Replacing an exponential by a rational function for a Yukawa well in three dimensions

(a) A particle in three dimensions has H = −∇² + V with V = 2r − 36e^(−r)/r (ħ²/2m = 1). E₀ is its lowest energy with angular momentum ℓ = 2. Enclose E₀ using only rational arithmetic for the lower bound.
(b) As in (a), with V = 2r − 60e^(−r)/r.

Bounds are rounded outwards (lower ones down, upper ones up). Gaps and percentages come from the rounded numbers as printed.

(a) Writing ψ = r²Yf(r), with Y a spherical harmonic, makes f a radial function in 7 dimensions, with ∇²f = f″ + 6f′/r and weight r⁶.

For real W(r), integrating ‖f′ + Wf‖² by parts gives H = A†A + U, with A = d/dr + W and U = V + div W − W², where div W = W′ + 6W/r (it is enough to treat f that vanish near r = 0). As A†A ≥ 0, E₀ ≥ inf U, and a number lies under U if the difference can be written with no negative term. Cutting the series of e^r makes the well deeper, so V may be replaced by a rational function under it.

With V ≥ 2r − 36/(r + r²) and W = 3(3r + 4)/(2(r + 1)),
  div W − W² = −3(27r³ + 36r² − 34r − 48)/(4r(r + 1)²)
  (r + 1)²(U + 25/2) = 2r³ − 15r²/4 + 2 = (r − 5/4)²(2r + 5/4) + 3/64 ≥ 0
so E₀ ≥ −25/2 = −12.5.

With V ≥ 2r − 36/(r + r² + r³/2) and W = (16r + 25)/(4(r + 1)),
  div W − W² = −(256r³ + 416r² − 323r − 600)/(16r(r + 1)²)
  r(r + 1)²(r² + 2r + 2)(U + 69/8) = 2r⁶ + 5r⁵/8 − 19r⁴/2 + 137r³/16 + 77r²/8 − 91r/8 + 3 = (r − 1/2)²[(r − 3/2)²(2r² + 529r/72 + 16/3) + 23r³/18 + 29r²/6] + 63r/128 ≥ 0
so E₀ ≥ −69/8 = −8.625.

Upper bound. With the true V, f = e^(−ar) has ⟨H⟩ = a² + 7/a − 12a(2a/(2a + 1))⁶, least near a = 5.45. For a = 11/2, E₀ ≤ 121/4 + 14/11 − 66(11/12)⁶ < −7.634.

So −8.625 ≤ E₀ ≤ −7.634, a gap of 3.3% of the kinetic energy (29.6). Numerically (uncertified) E₀ ≈ −7.6632. On the same scale the lower bounds −12.500 and −8.625 miss it by 16% and 3.2%, and the upper by 0.099%.

(b) With V ≥ 2r − 60/(r + r²) and W = (30r + 41)/(4(r + 1)),
  div W − W² = −3(300r³ + 580r² + 7r − 328)/(16r(r + 1)²)
  r(r + 1)²(U + 223/4) = 2r⁴ + 7r³/2 + 19r²/4 − 89r/16 + 3/2 = (r − 1/2)²(2r² + 7r/4 + 6) + 15r³/4 ≥ 0
so E₀ ≥ −223/4 = −55.75.

With V ≥ 2r − 60/(r + r² + r³/2) and W = (92r + 123)/(12(r + 1)),
  div W − W² = −(8464r³ + 16008r² + 21r − 8856)/(144r(r + 1)²)
  r(r + 1)²(r² + 2r + 2)(U + 399/8) = 2r⁶ − 65r⁵/72 − 137r⁴/9 + 3037r³/144 + 177r²/8 − 421r/24 + 3 = (r − 2)²[(r − 1/3)²(2r² + 607r/72 + 23039/3456) + (169/384)(r − 17/117)²] + 83r⁴/24 + 913r³/288 ≥ 0
so E₀ ≥ −399/8 > −49.88.

Upper bound. With the true V, f = e^(−ar) has ⟨H⟩ = a² + 7/a − 20a(2a/(2a + 1))⁶, least near a = 9.60. For a = 19/2, E₀ ≤ 361/4 + 14/19 − 190(19/20)⁶ < −48.68.

So −49.88 ≤ E₀ ≤ −48.68, a gap of 1.3% of the kinetic energy (92.2). Numerically (uncertified) E₀ ≈ −48.708. On the same scale the lower bounds −55.75 and −49.88 miss it by 7.6% and 1.3%, and the upper by 0.030%.